Klein–Gordon levels of a pion bound to an exponential Cr nucleus, from both sides

In the continuum in three dimensions (ħ = c = 1, unit mass), (E − V)²ψ = (1 − ∇²)ψ with V = −0.175[1/r − (1/r + 0.7)e^(−1.4r)]. This models a fixed nucleus with Z = 24, with rounded parameters and no other forces, and mc² is taken as 139.6 MeV. Bound the lowest positive E for ℓ = 0, ℓ = 1 and ℓ = 2. Errors are relative to the binding energy 1 − E.

Bounds are rounded outwards (lower ones down, upper ones up). Errors come from the printed numbers.

In each sector, and for any φ(r), completing a square gives 1 − ∇² ≥ M = 1 + φ′ + (2ℓ + 2)φ/r − φ². A solution needs (E − V)² ≥ M somewhere, and V ≤ 0, so E ≥ inf L with L = V + √M. From above, a trial energy E < 1 is at or above the level once ⟨(E − V)²⟩ ≥ 1 + ⟨p²⟩ in some state, so any reduced radial function u gives E ≤ ⟨V⟩ + √(1 + ⟨p²⟩ − ⟨V²⟩ + ⟨V⟩²). From a simple start, and with coefficients from convex optimization, each step adds the term that does best and can be rounded and proved in interval arithmetic, with near ties going to the shorter formula. A few of the others, picked by rank, are compared with it, using unrounded and uncertified optima. The tables give L at a few radii, the lower bound's error, and the time to round and prove it. Errors are measured from the middle of a validated node count's interval.

Take ℓ = 0. As V ≥ −0.175/r, N = ½ + √(0.25 − 0.030625) ≈ 0.968375 gives E ≥ N/√(N² + 0.030625) ≥ 0.9840 (16%).
1. With φ = 0.174, M = 0.348/r + 0.969724 and L ≥ 0.9846, tightest at r ≈ 5.2 and ∞.
2. Adding r/√(4 + r²) removes 81% of the error. That gain would be 98% as large with e^(−0.5r) and 12% with r/(400 + r²). The constant drops out. With φ = 0.165r/√(4 + r²), M = 1 + 0.495/√(4 + r²) − 0.027225r²/(4 + r²) − 0.165r²/(4 + r²)^(3/2) and L ≥ 0.98588, tightest at r ≈ 7.6.
3. Adding r/(4 + r²) removes 68% of the error. That gain would be 93% as large with r/√(25 + r²) and under 1% with a constant. With φ = 0.1659r/√(4 + r²) − 0.026r/(4 + r²), M = 1 + 0.4977/√(4 + r²) − 0.078/(4 + r²) − 0.02752281r²/(4 + r²) − 0.1572732r²/(4 + r²)^(3/2) + 0.051324r²/(4 + r²)² and L ≥ 0.986081, tightest at r ≈ 4.2 and 19.
A node count gives 0.98617712 < E < 0.98617713.
step | L(1) | L(4.3) | L(8.4) | L(15) | L(30) | error | time
1 | 1.0463 | 0.9847 | 0.9847 | 0.9848 | 0.9848 | 11% | 30 ms
2 | 0.99434 | 0.98605 | 0.98588 | 0.98595 | 0.98608 | 2.1% | 90 ms
3 | 0.98899 | 0.986082 | 0.986124 | 0.986088 | 0.986091 | 0.70% | 0.2 s
u = r e^(−0.15r) has ⟨p²⟩ = 9/400 = 0.0225, ⟨V⟩ = −48657/1965200 ≈ −0.024759 and ⟨V²⟩ ≈ 0.000899, so the root is about 1.011046 and E ≤ 0.98629 (0.82%). u = r e^(−0.161√(r² + 4)) has ⟨p²⟩ ≈ 0.02342833, ⟨V⟩ ≈ −0.02533078 and ⟨V²⟩ ≈ 0.00091663, so the root is about 1.01151043 and E ≤ 0.9861797 (0.019%). The Schrödinger level, near 0.986377 with its rest mass, is too high by about 1.4%.

Take ℓ = 1. As V ≥ −0.175/r, N = ½ + √(2.25 − 0.030625) ≈ 1.98976 gives E ≥ N/√(N² + 0.030625) ≥ 0.9961546 (0.093%).
1. With φ = 0.08835, M = 0.3534/r + 0.9921942775 and L ≥ 0.996088, tightest at r ≈ 5.5 and ∞.
2. Adding r/(25 + r²) removes 95% of the error. That gain would be 99.8% as large with 1/(1 + r). With φ = 0.08756 + 0.0114r/(25 + r²), M = 0.35024/r + 0.9923332464 + 0.057/(25 + r²) − 0.001996368r/(25 + r²) − 0.02292996r²/(25 + r²)² and L ≥ 0.9961549, tightest at r ≈ 26.
3. Adding r e^(−r) removes 46% of the error. That gain would be 72% as large with e^(−r). With φ = 0.08759 + 0.0097r/(25 + r²) − 0.05r e^(−r), M = 0.35036/r + 0.9923279919 + 0.0485/(25 + r²) − 0.001699246r/(25 + r²) − 0.25e^(−r) + 0.058759r e^(−r) − 0.01949409r²/(25 + r²)² + 0.00097r²e^(−r)/(25 + r²) − 0.0025r²e^(−2r) and L ≥ 0.9961564, tightest at r ≈ 14.
A node count gives 0.9961581609 < E < 0.9961581610.
step | L(7) | L(16) | L(27) | L(41) | L(70) | error | time
1 | 0.996125 | 0.996178 | 0.996157 | 0.996139 | 0.996120 | 1.8% | 40 ms
2 | 0.9961564 | 0.9961564 | 0.9961549 | 0.9961556 | 0.9961567 | 0.085% | 0.1 s
3 | 0.9962071 | 0.9961564 | 0.9961564 | 0.9961565 | 0.9961565 | 0.046% | 0.2 s
u = r² e^(−0.088r) has ⟨p²⟩ = 0.007744, ⟨V⟩ ≈ −0.0076966746 and ⟨V²⟩ ≈ 0.0000785900, so the root is about 1.0038548943 and E ≤ 0.996158220 (0.0015%).

Take ℓ = 2. As V ≥ −0.175/r, N = ½ + √(6.25 − 0.030625) ≈ 2.993867478 gives E ≥ N/√(N² + 0.030625) ≥ 0.9982959991 (0.00017%).
1. With φ = 0.05903, M = 0.35418/r + 0.9965154591 and L ≥ 0.998256, tightest at r ≈ 5.5 and ∞.
2. Adding r/(4 + r²) removes 99.9% of the error. That gain would be 99.7% as large with r/(2 + r). With φ = 0.058351 + 0.0063r/(4 + r²), M = 0.350106/r + 0.996595160799 + 0.0441/(4 + r²) − 0.0007352226r/(4 + r²) − 0.01263969r²/(4 + r²)² and L ≥ 0.998295972, tightest at r ≈ 53.
A node count gives 0.9982960020 < E < 0.9982960021.
step | L(20) | L(37) | L(57) | L(83) | L(100) | error | time
1 | 0.998337 | 0.998310 | 0.998293 | 0.998283 | 0.998279 | 2.3% | 30 ms
2 | 0.998296298 | 0.998295999 | 0.998295974 | 0.998295993 | 0.998296007 | 0.0018% | 0.1 s
u = r³ e^(−0.058r) has ⟨p²⟩ = 0.003364, ⟨V⟩ ≈ −0.003383331 and ⟨V²⟩ ≈ 0.000013736, so the root is about 1.001679445 and E ≤ 0.99829612 (0.0069%). u = r^2.96 e^(−0.0577r) has ⟨p²⟩ ≈ 0.0034200024, ⟨V⟩ ≈ −0.0034113145 and ⟨V²⟩ ≈ 0.0000140021, so the root is about 1.0017073611 and E ≤ 0.998296047 (0.0026%).

Without the node counts, the best bounds above put the steps from one of these levels to the next between 1.392 and 1.407 MeV, and between 0.29843 and 0.29870 MeV.